Classical Heisenberg spins on the triangular tube, with J₁, J₁′, J₂ and J₃

The infinite triangular tube has sites (0,0,0), (0,1,0), (0,0,1), repeated with period (1,0,0), with metric R² = x² + y² + yz + z². Each site has a classical unit vector S in three dimensions, and H = Σ J Sᵢ·Sⱼ, counting each pair once, with couplings labelled by symmetry class.

class | R² | example | pairs per site
1 | 1 | (0,0,0) to (0,1,0) | 1
1′ | 1 | (0,0,0) to (1,0,0) | 1
2 | 2 | (0,0,0) to (1,1,0) | 2
3 | 4 | (0,0,0) to (2,0,0) | 1

Bound the ground-state energy per site, E₀, for (J₁, J₁′, J₂, J₃) = (10, 9, −8, 3), (8, 7, 3, 2), (3, 1, 1, 2) and (−5, 4, 1, 1).

The Luttinger–Tisza method relaxes |S| = 1 on every site to ⟨|S|²⟩ = 1 on average. The energy is then a quadratic form in Fourier modes, so E₀ ≥ min λ(k), where λ is the lowest eigenvalue of Λ = ½ Σ J e^(ik·r), summed over the separations r from one sublattice to another. Here k·r = ux, and the sublattices are those of (0,0,0), (0,0,1) and (0,1,0). The nonzero upper entries are
Λ₁₁ = Λ₂₂ = Λ₃₃ = J₁′ cos u + J₃ cos 2u
Λ₁₂ = Λ₁₃ = Λ₂₃ = (1/2)J₁ + J₂ cos u

Symmetric points of the zone, with some exact eigenvalues, are:
k₁ = 0°: (2J₁′ + 2J₃ − J₁ − 2J₂)/2 (×2), J₁ + J₁′ + 2J₂ + J₃
k₂ = 180°: J₁ − J₁′ − 2J₂ + J₃, (2J₂ + 2J₃ − J₁ − 2J₁′)/2 (×2)

For (10, 9, −8, 3), in terms of each class's mean C = ⟨Sᵢ·Sⱼ⟩, the energy per site is E = 10C₁ + 9C₁′ − 16C₂ + 3C₃ ≥ −38. A squared sum of the spins a, b, c, … of a cluster is never negative, and averaging it over the cluster's symmetry images constrains these means. Brackets give the classes of its pairs.
On the equilateral triangle a (0,0,0), b (0,1,0), c (0,0,1) [all pairs in class 1], ⟨|a + b + c|²⟩ = 3 + 6C₁, so L₁ = 1 + 2C₁ ≥ 0.
On the straight row a (0,0,0), b (1,0,0), c (2,0,0) [ab, bc in class 1′; ac in 3], ⟨|a + 2b + c|²⟩ = 6 + 8C₁′ + 2C₃, so L₂ = 3 + 4C₁′ + C₃ ≥ 0.
On the tetrahedron a (−1,0,0), b (1,0,0), c (0,1,0), d (0,0,1) [cd in 1; ac, ad, bc, bd in 2; ab in 3], ⟨|2c + 2d − a − b|²⟩ = 10 + 8C₁ − 16C₂ + 2C₃, so L₃ = 5 + 4C₁ − 8C₂ + C₃ ≥ 0. So E + 19 = L₁ + L₂ + 2L₃ + 5(1 + C₁′) ≥ 0.
In floating point, λ = 6, −19 at the symmetric points. The least found is −19, at k₂.
Coplanar spins at azimuth k·r + φ on the site at r (one φ for each sublattice), with k = 180°, φ = (0°, −120°, 120°), all at polar angle 90° (as whenever none is given), have C = (−1/2, −1, 1/2, 1) and E = −19. So E₀ = −19. Relative to the size of the upper bound, the gaps were 100% (bonds) and 0 (squares). The lower bound used only ⟨|S|²⟩ = 1, so it holds for every mode. The uniform mode has eigenvalue 6, so at magnetization M, E ≥ −19 + 25M², and a field h ≥ 50, which adds −hM, saturates the spins.

For (8, 7, 3, 2), E = 8C₁ + 7C₁′ + 6C₂ + 2C₃ ≥ −23.
On the sites of L₂, L₄ = ⟨|a + b + c|²⟩ = 3 + 4C₁′ + 2C₃ ≥ 0.
On a (−1,0,0), b (0,0,0), c (1,0,0), d (0,1,0), e (0,0,1) [bd, be, de in 1; ab, bc in 1′; ad, ae, cd, ce in 2; ac in 3], ⟨|a + 2b + c + d + e|²⟩ = 8 + 10C₁ + 8C₁′ + 8C₂ + 2C₃, so L₅ = 4 + 5C₁ + 4C₁′ + 4C₂ + C₃ ≥ 0. So E + 7 = (1/4)L₁ + (1/4)L₄ + (3/2)L₅ ≥ 0.
Here λ = 2, −6 at the symmetric points. The least found is −7, at k = 120°.
Coplanar spins with k = 120°, φ = (0°, −120°, 120°) have C = (−1/2, −1/2, 1/4, −1/2) and E = −7. So E₀ = −7. The gaps were 229% (bonds) and 0 (squares).

For (3, 1, 1, 2), E = 3C₁ + C₁′ + 2C₂ + 2C₃ ≥ −8.
On the sites of L₅, L₆ = ⟨|a + b + c + d + e|²⟩ = 5 + 6C₁ + 4C₁′ + 8C₂ + 2C₃ ≥ 0. So E + 7/2 = (3/4)L₁ + (1/4)L₆ + (3/2)(1 + C₃) ≥ 0.
Here λ = 1/2, 1/2 at the symmetric points. The least found is −7/2, at k = 90°.
Coplanar spins with k = 90°, φ = (0°, 120°, −120°) have C = (−1/2, 0, 0, −1) and E = −7/2. So E₀ = −7/2. The gaps were 129% (bonds) and 0 (squares).

For (−5, 4, 1, 1), E = −5C₁ + 4C₁′ + 2C₂ + C₃ ≥ −12. Better, E + 10 = L₂ + 5(1 − C₁) + 2(1 + C₂) ≥ 0.
Here λ = 2, −10 at the symmetric points. The least found is −10, at k₂.
Collinear spins with k = 180°, φ = (0°, 0°, 0°) have C = (1, −1, −1, 1) and E = −10. So E₀ = −10. The gaps were 20% (bonds) and 0 (squares).